Spectral gap of a quantum graph with twelve vertices and 20 wires

The wires are AB, AI, DE, EH, FG, GJ, HL of length 1; AC, DF, GI, HI, IL of length 2; BD, BK, BL, CH, CK, EF, JK, JL of length 4. The Hamiltonian is −d²/dx², with ψ continuous and outgoing slopes that add up to zero at each vertex, so λ₁ = 0. Bound the gap λ₂. Then enclose the next levels.

Bounds are rounded outwards (lower ones down, upper ones up). Percentages and ratios come from the printed bounds.

No single cut disconnects the graph, so rearrangement compares it with a ring of the same length 49: λ₂ ≥ 4π²/2401 ≥ 0.0164.

From above, take ψ linear on each wire, with A = 2, B = 2, C = 7, D = −7, E = −7, F = −7, G = −4, H = −4, I = −2, J = −1, K = 12, L = −3.

wire | ℓ | ∫ψ′² | ∫ψ | ∫ψ²
AB | 1 | 0 | 2 | 4
AC | 2 | 25/2 | 9 | 134/3
AI | 1 | 16 | 0 | 4/3
BD | 4 | 81/4 | −10 | 52
BK | 4 | 25 | 28 | 688/3
BL | 4 | 25/4 | −2 | 28/3
CH | 4 | 121/4 | 6 | 148/3
CK | 4 | 25/4 | 38 | 1108/3
DE | 1 | 0 | −7 | 49
DF | 2 | 0 | −14 | 98
EF | 4 | 0 | −28 | 196
EH | 1 | 9 | −11/2 | 31
FG | 1 | 9 | −11/2 | 31
GI | 2 | 2 | −6 | 56/3
GJ | 1 | 9 | −5/2 | 7
HI | 2 | 2 | −6 | 56/3
HL | 1 | 1 | −7/2 | 37/3
IL | 2 | 1/2 | −5 | 38/3
JK | 4 | 169/4 | 22 | 532/3
JL | 4 | 1 | −8 | 52/3
all | 49 | 769/4 | 2 | 4285/3

With its mean removed, λ₂ ≤ (769/4)/(4285/3 − 2²/49) = 113043/839812 ≤ 0.1347.

On all such functions, ∫ψ′² − 0.132∫ψ² has the diagonal (2.324, 1.178, 0.56, 1.442, 1.986, 1.442, 2.324, 2.398, 2.192, 1.104, 0.222, 1.516) and the off-diagonals −1.022 for ℓ = 1, −0.544 for ℓ = 2 and −0.338 for ℓ = 4. Of its pivots 2.32, 0.729, 0.354, 1.25, 1.15, 0.673, 0.772, −1.86, 4.91, 0.736, 0.160, 0.274, one is negative, so these functions' gap exceeds 0.132. The rest of a general ψ vanishes at the vertices, adds its energy without a cross term, and costs at least π²/16. By Cauchy–Schwarz, 1/λ₂ ≤ 1/0.132 + 16/π², so λ₂ ≥ 0.1087. Dividing the wires into equal elements, the same two arguments give:

length | nodes | lower | upper | width/upper | time
1 | 41 | 0.1177 | 0.1192 | 1.3% | 4 ms
1/2 | 90 | 0.11796 | 0.11832 | 0.30% | 9 ms
1/4 | 188 | 0.118010 | 0.118099 | 0.075% | 40 ms
1/8 | 384 | 0.118022 | 0.118045 | 0.019% | 0.1 s

On a wire of length ℓ, a solution of energy k² is fixed by its end values, which allows an exact count. The number of levels below k² is Σ⌊kℓ/π⌋ plus the number of negative Gaussian pivots of the vertex matrix with diagonal Σ cot kℓ and off-diagonals −1/sin kℓ.

Here every kℓ is below π, so only the pivots count.

k | pivots, A to L | count
0.34354 | 6.81, 2.10, 1.03, 3.61, 3.35, 1.92, 2.22, −6.25, 13.7, 2.11, 0.449, 0.0034 | 1
0.34355 | 6.81, 2.10, 1.03, 3.61, 3.35, 1.92, 2.22, −6.26, 13.7, 2.11, 0.448, −0.00020 | 2

The count alone gives 0.1180197 ≤ λ₂ ≤ 0.1180267, and its lower bound is 7.2 times the first one. The elements' best lower bound is sharper, so in all 0.118022 ≤ λ₂ ≤ 0.1180267.

The same count encloses the next levels, here beside Friedlander's lower bound (nπ/98)² and the levels ((n − 1)π/49)² of an interval, which are no bound in general.

n | Friedlander | interval | lower | upper
3 | 0.00924 | 0.0164 | 0.1829 | 0.1830
4 | 0.0164 | 0.0370 | 0.2256 | 0.2257
5 | 0.0256 | 0.0658 | 0.2327 | 0.2328
6 | 0.0369 | 0.103 | 0.4404 | 0.4405
7 | 0.0503 | 0.148 | 0.4966 | 0.4967
8 | 0.0657 | 0.201 | 0.5364 | 0.5365
9 | 0.0832 | 0.263 | 0.5968 | 0.5969
10 | 0.102 | 0.333 | 0.6168 | 0.6169
11 | 0.124 | 0.411 | 0.7988 | 0.7990
12 | 0.147 | 0.497 | 1.013 | 1.014